He⁺ beside a point charge of −1 at a separation of 6, lowest π state: a lower bound from the local energy, built term by term

An electron moves around two fixed point charges on the z axis: A, of charge 2, at z = −3, and B, of charge −1, at z = 3. Its distances are a from A and b from B. E is the lowest level with angular momentum 1 about the z axis. In atomic units, without the constant Coulomb energy between A and B,
  H = −∇²/2 + V, with V = 1/b − 2/a.
A large variational calculation gives E ≈ −0.343033 (computed), and the continuum for this symmetry starts at 0. The task is to prove a lower bound without a basis set.

The configurations are |a − b| ≤ 6 ≤ a + b. Let c = (a² + b² − 36)/(2ab), the cosine of the angle between the directions to A and B. The lowest state is unique and has no nodes beyond those that its symmetry forces, so it is χ times a function of a and b, where χ = x + iy. As ∇²χ = 0, ∇²(χf) = χΔf, where Δf = ∇²f + 2∇χ·∇f/χ. Then
  |∇a|² = 1, |∇b|² = 1, ∇a·∇b = c, Δa = 4/a, Δb = 4/b.

The local energy of φ = χ exp(−S) is
  W = Hφ/φ = V + ΔS/2 − |∇S|²/2.
For any state ψ of this form, integration by parts gives ⟨ψ|H − W|ψ⟩ = ∫|∇ψ − ψ∇φ/φ|²/2 ≥ 0, so E ≥ inf W (Barta's inequality). Here S must be finite inside the region. It may have cusps, but no kink across a surface, which would add a delta function to W. W is concave in the coefficients of S, so optimizing them is a convex problem with one constraint for each configuration, and only a few constraints are active. Adding a multiple of f to S changes W at the rate Δf/2 − ∇S·∇f. It can raise the best bound by at most its coefficient times the sum of these rates, weighted by the active constraints' Lagrange multipliers. Limits are for ε → 0⁺. Where W diverges, the constraint is that its leading coefficient is not negative, and the rates are those of that coefficient. The rates use the printed coefficients. Multipliers and optimized values are only computed. The multipliers add up to 1, apart from those where W diverges, and negligible ones are left out. “Proved” means that W ≥ the bound, with its denominators cleared, was verified rigorously for all configurations by Bernstein subdivision. Proved bounds are rounded down, and the gaps and their percentages come from the bounds and E as printed.

Start with S = αa + βb, for which
  W = 2(α − 1)/a + (2β + 1)/b − α²/2 − β²/2 − αβc.
With β = −0.09 and α = 1.01, E ≥ −0.424 is proved, which leaves a gap of 0.081 to the computed E.
At the optimum, the active constraints are:
  (1) a = 1/ε, b = 1/ε + 6 (far away, on the axis, on the side of A): W → −α²/2 − αβ − β²/2, multiplier 0.62
  (2) a = 0.775, b = 5.225 (between A and B, on the side of A): W = −α²/2 + αβ − β²/2 + 80α/31 + 80β/209 − 15480/6479, multiplier 0.38
Constraint (2) lies on a = 3 + 0.5ℓ, b = 3 − 0.5ℓ for some ℓ, where
  W = −(α − β)²/2 + 4(α − 1)/(6 + ℓ) + 2(2β + 1)/(6 − ℓ).

Each new term comes from a scan of simple ones, with constants sized from the variational wave function. Every candidate in turn is added, with all the coefficients roughly optimized, and one is picked by how much of the gap it closes, with a penalty for a long Δf. The other candidates shown are sampled afterwards, favouring those that gain, but leaving out any that beat it or nearly tie. Pairs of the candidates shown are tried too, though some may be skipped. A pair is kept only if it looks clearly better than those tried that include the term picked and have no tiny coefficient. The search also tries dropping a term that it added earlier, or changing any constant in it. These tries are reported only when they are adopted.

Round 1. About 50 candidates are tried for a term γf, including these:
  f = ln(5 + b), Δf = 4/(b(5 + b)) − 1/(5 + b)².
  f = ln(2 + b), Δf = 4/(b(2 + b)) − 1/(2 + b)².
  f = a/(5 + b), Δf = 4/(a(5 + b)) − 4a/(b(5 + b)²) − 2c/(5 + b)² + 2a/(5 + b)³.
  f = ab/(a + b), Δf = −4(18ab − a⁴ − a³b − ab³ − b⁴)/(ab(a + b)³).
With all the coefficients optimized again:
  f | rates at (1), (2) | weighted sum | best γ | bound
  ln(5 + b) | 0, 0.14 | 0.053 | 2.5 | −0.357
  ln(2 + b) | 0, 0.20 | 0.076 | 1.4 | −0.356
  a/(5 + b) | 0, 0.14 | 0.053 | 1.5 | −0.345
  ab/(a + b) | −0.46, 0.98 | 0.087 | 0.45 | −0.392
Keep a/(5 + b), so that S = αa + βb + γa/(5 + b).
With γ = 1.5, β = −0.037 and α = 0.868, E ≥ −0.3454 is proved, which leaves a gap of 0.0024.
At the optimum, the active constraints are:
  (1) a = 2, b = 6.4 (on the side of A): multiplier 0.98
  (2) a = 1/ε + 6, b = 1/ε (far away, on the axis, on the side of B): W → −α²/2 − αβ − β²/2, multiplier 0.02

Round 2. About 50 candidates are tried for a term δf, including these:
  f = ab, Δf = 4a/b + 4b/a + 2c. It makes ε²W → −2δ² at a = 1/ε + 6, b = 1/ε, so δ = 0.
  f = ln(a² + b²), Δf = 12(12 + a² + b²)/(a² + b²)².
  f = ln(50 + (a − b)²), Δf = 8(a − b)/(a(50 + (a − b)²)) − 8(a − b)/(b(50 + (a − b)²)) + 4(1 − c)/(50 + (a − b)²) + 8(a − b)²(c − 1)/(50 + (a − b)²)².
  f = ln(8 + a − b), Δf = 4/(a(8 + a − b)) − 4/(b(8 + a − b)) + 2(c − 1)/(8 + a − b)².
  f = ln(50 + a² + b²), Δf = 4(286 + 3a² + 3b²)/(50 + a² + b²)².
  f = ln(1 + a), Δf = 4/(a(1 + a)) − 1/(1 + a)².
  f = ln(5 + (a − b)²), Δf = 8(a − b)/(a(5 + (a − b)²)) − 8(a − b)/(b(5 + (a − b)²)) + 4(1 − c)/(5 + (a − b)²) + 8(a − b)²(c − 1)/(5 + (a − b)²)².
With all the coefficients optimized again:
  f | rates at (1), (2) | weighted sum | best δ | bound
  ln(a² + b²) | −0.00049, 0 | −0.00048 | no gain (meaning under about 1% of what is left to gain)
  ln(50 + (a − b)²) | 0.0084, 0 | 0.0082 | 0.0053 | −0.34530
  ln(8 + a − b) | −0.051, 0 | −0.050 | −0.0049 | −0.34512
  ln(50 + a² + b²) | 0.013, 0 | 0.013 | 0.091 | −0.34435
  ln(1 + a) | −0.048, 0 | −0.047 | −0.0052 | −0.34510
  ln(5 + (a − b)²) | −0.031, 0 | −0.030 | −0.0035 | −0.34525
Keep ln(50 + a² + b²), so that S = αa + βb + γa/(5 + b) + δ ln(50 + a² + b²).
With δ = 0.09, γ = 1.36, β = −0.051 and α = 0.8767, E ≥ −0.34436 is proved, which leaves a gap of 0.0013.

So far, S = 0.8767a − 0.051b + 1.36a/(5 + b) + 0.09 ln(50 + a² + b²)
gives E ≥ −0.34436. The gap is 1.6% of the first one, and 0.39% of the binding energy.

The search went further. Those steps are left out, as each gained little or was not proved, but they did lead to a better bound. The best one proved is E ≥ −0.34424, which leaves a gap of 0.0012, and comes from
  S = 0.8756a − 0.0459b + 1.37a/(5 + b) + 0.1 ln(50 + a² + b²) − 0.1b²/(100 + b²).